Completing the square for a quadratic-plus-sextic potential in three dimensions

(a) A particle in three dimensions has H = −∇² + V with V = r⁶/4 − r²/2 (ħ²/2m = 1). E₀ is its lowest energy with angular momentum ℓ = 3. Bound E₀ from below by factorizing H, and from above by a trial state.
(b) As in (a), with V = r⁶/4 − r².
(c) As in (a), with V = r⁶/4 − 9r².

Bounds are rounded outwards (lower ones down, upper ones up). Gaps, and the percentages by which bounds miss, come from the rounded numbers as printed.

(a) Writing ψ = r³Yf(r), with Y a spherical harmonic, makes f a radial function in 9 dimensions, with ∇²f = f″ + 8f′/r and weight r⁸.

For real W(r), integrating ‖f′ + Wf‖² by parts gives H = A†A + U, with A = d/dr + W and U = V + div W − W², where div W = W′ + 8W/r (it is enough to treat f that vanish near r = 0). As A†A ≥ 0, E₀ ≥ inf U, and a number lies under U if the difference can be written with no negative term.

With W = ar, U = r⁶/4 − (a² + 1/2)r² + 9a, and inf U is largest near a = 1.91. For W = 2r,
  div W = 18 and W² = 4r²
  U = r⁶/4 − 9r²/2 + 18
  U − 85/8 = r⁶/4 − 9r²/2 + 59/8 = (r² − 5/2)²(r²/4 + 31/32) + (9/32)(r² − 13/6)² ≥ 0
so E₀ ≥ 85/8 > 10.62.

Upper bound. The mean energy of any trial state is at least E₀. The state f = e^(−ar²/2) has ⟨rⁿ⁺²⟩/⟨rⁿ⟩ = (n + 9)/(2a), and kinetic energy 9a/2. So ⟨H⟩ = 9a/2 + 1287/(32a³) − 9/(4a), which has a minimum near a = 2.22, and a = 9/4 gives E₀ ≤ 81/8 + 286/81 − 1 = 8201/648 < 12.66.

A more flexible state does better. Take f = (1 + 2r²)φ with φ = e^(−3r²/2), so that f′/φ = r − 6r³. Averaging over the normalized φ², ⟨rⁿ⁺²⟩/⟨rⁿ⟩ = (n + 9)/6, so ⟨r²⟩ = 3/2, ⟨r⁴⟩ = 11/4, ⟨r⁶⟩ = 143/24, ⟨r⁸⟩ = 715/48 and ⟨r¹⁰⟩ = 12155/288. Then
  norm = ⟨4r⁴ + 4r² + 1⟩ = 11 + 6 + 1 = 18
  kinetic = ⟨36r⁶ − 12r⁴ + r²⟩ = 429/2 − 33 + 3/2 = 183
  potential = ⟨r¹⁰ + r⁸ − 7r⁶/4 − 2r⁴ − r²/2⟩ = 12155/288 + 715/48 − 1001/96 − 11/2 − 3/4 = 5821/144
and E₀ ≤ (183 + 5821/144)/18 = 32173/2592 < 12.42.

So 10.62 ≤ E₀ ≤ 12.42, a gap of 14% of the height above the bottom of the well (12.6). Numerically (uncertified) E₀ ≈ 12.321. On the same scale the lower bound misses it by 14%, and the upper bounds 12.66 and 12.42 by 2.7% and 0.79%. In the numerical state, ⟨A†A⟩ makes up 15% of E₀ − 85/8 and ⟨U − 85/8⟩ the other 85%.

(b) With W = ar, U = r⁶/4 − (a² + 1)r² + 9a, and inf U is largest near a = 1.85. For W = 2r,
  div W = 18 and W² = 4r²
  U = r⁶/4 − 5r² + 18
  U − 75/8 = r⁶/4 − 5r² + 69/8 = (r² − 8/3)²(r²/4 + 1/3) + (r² − 5/2)² + 1/216 ≥ 0
so E₀ ≥ 75/8 > 9.37.

Upper bound. The state f = e^(−ar²/2) has ⟨rⁿ⁺²⟩/⟨rⁿ⟩ = (n + 9)/(2a), and kinetic energy 9a/2. So ⟨H⟩ = 9a/2 + 1287/(32a³) − 9/(2a), which has a minimum near a = 2.17, and a = 2 gives E₀ ≤ 9 + 1287/256 − 9/4 = 3015/256 < 11.78.

A more flexible state does better. Take f = (1 + 4r²)φ with φ = e^(−3r²/2), so that f′/φ = 5r − 12r³. Averaging over the normalized φ², ⟨rⁿ⁺²⟩/⟨rⁿ⟩ = (n + 9)/6, so ⟨r²⟩ = 3/2, ⟨r⁴⟩ = 11/4, ⟨r⁶⟩ = 143/24, ⟨r⁸⟩ = 715/48 and ⟨r¹⁰⟩ = 12155/288. Then
  norm = ⟨16r⁴ + 8r² + 1⟩ = 44 + 12 + 1 = 57
  kinetic = ⟨144r⁶ − 120r⁴ + 25r²⟩ = 858 − 330 + 75/2 = 1131/2
  potential = ⟨4r¹⁰ + 2r⁸ − 63r⁶/4 − 8r⁴ − r²⟩ = 12155/72 + 715/24 − 3003/32 − 22 − 3/2 = 23405/288
and E₀ ≤ (1131/2 + 23405/288)/57 < 11.35.

So 9.37 ≤ E₀ ≤ 11.35, a gap of 17% of the height above the bottom of the well (12.0). Numerically (uncertified) E₀ ≈ 11.246. On the same scale the lower bound misses it by 16%, and the upper bounds 11.78 and 11.35 by 4.5% and 0.87%. In the numerical state, ⟨A†A⟩ makes up 14% of E₀ − 75/8 and ⟨U − 75/8⟩ the other 86%.

(c) With W = ar³, U = (1/4 − a²)r⁶ + (11a − 9)r², and inf U is largest near a = 0.373. For W = r³/3,
  div W = 11r²/3 and W² = r⁶/9
  U = 5r⁶/36 − 16r²/3
  U + 51/4 = 5r⁶/36 − 16r²/3 + 51/4 = (r² − 7/2)²(5r²/36 + 181/288) + (11/32)(r² − 23/6)² ≥ 0
so E₀ ≥ −51/4 = −12.75.

With W = br³ + ar, U = (1/4 − b²)r⁶ − 2abr⁴ + (−a² + 11b − 9)r² + 9a, and inf U is largest near a = −0.528 and b = 0.500. For W = r³/2 − r/2,
  div W = 11r²/2 − 9/2 and W² = r⁶/4 − r⁴/2 + r²/4
  U = r⁴/2 − 15r²/4 − 9/2
  U + 369/32 = r⁴/2 − 15r²/4 + 225/32 = (1/2)(r² − 15/4)² ≥ 0
so E₀ ≥ −369/32 > −11.54.

Upper bound. Take f = φ = r⁶ e^(−3r²/2), so that f′/φ = 6/r − 3r. Averaging over the normalized φ², ⟨rⁿ⁺²⟩/⟨rⁿ⟩ = (n + 21)/6, so ⟨1/r²⟩ = 6/19, ⟨r²⟩ = 7/2 and ⟨r⁶⟩ = 4025/72. Then
  kinetic = ⟨9r² − 36 + 36/r²⟩ = 63/2 − 36 + 216/19 = 261/38
  potential = ⟨r⁶/4 − 9r²⟩ = 4025/288 − 63/2 = −5047/288
and E₀ ≤ 261/38 − 5047/288 = −58309/5472 < −10.65.

So −11.54 ≤ E₀ ≤ −10.65, a gap of 9.0% of the height above the bottom of the well (9.86). Numerically (uncertified) E₀ ≈ −10.926. On the same scale the lower bounds −12.75 and −11.54 miss it by 18% and 6.2%, and the upper by 2.8%. In the numerical state, and for the last W, ⟨A†A⟩ makes up 5% of E₀ + 369/32 and ⟨U + 369/32⟩ the other 95%.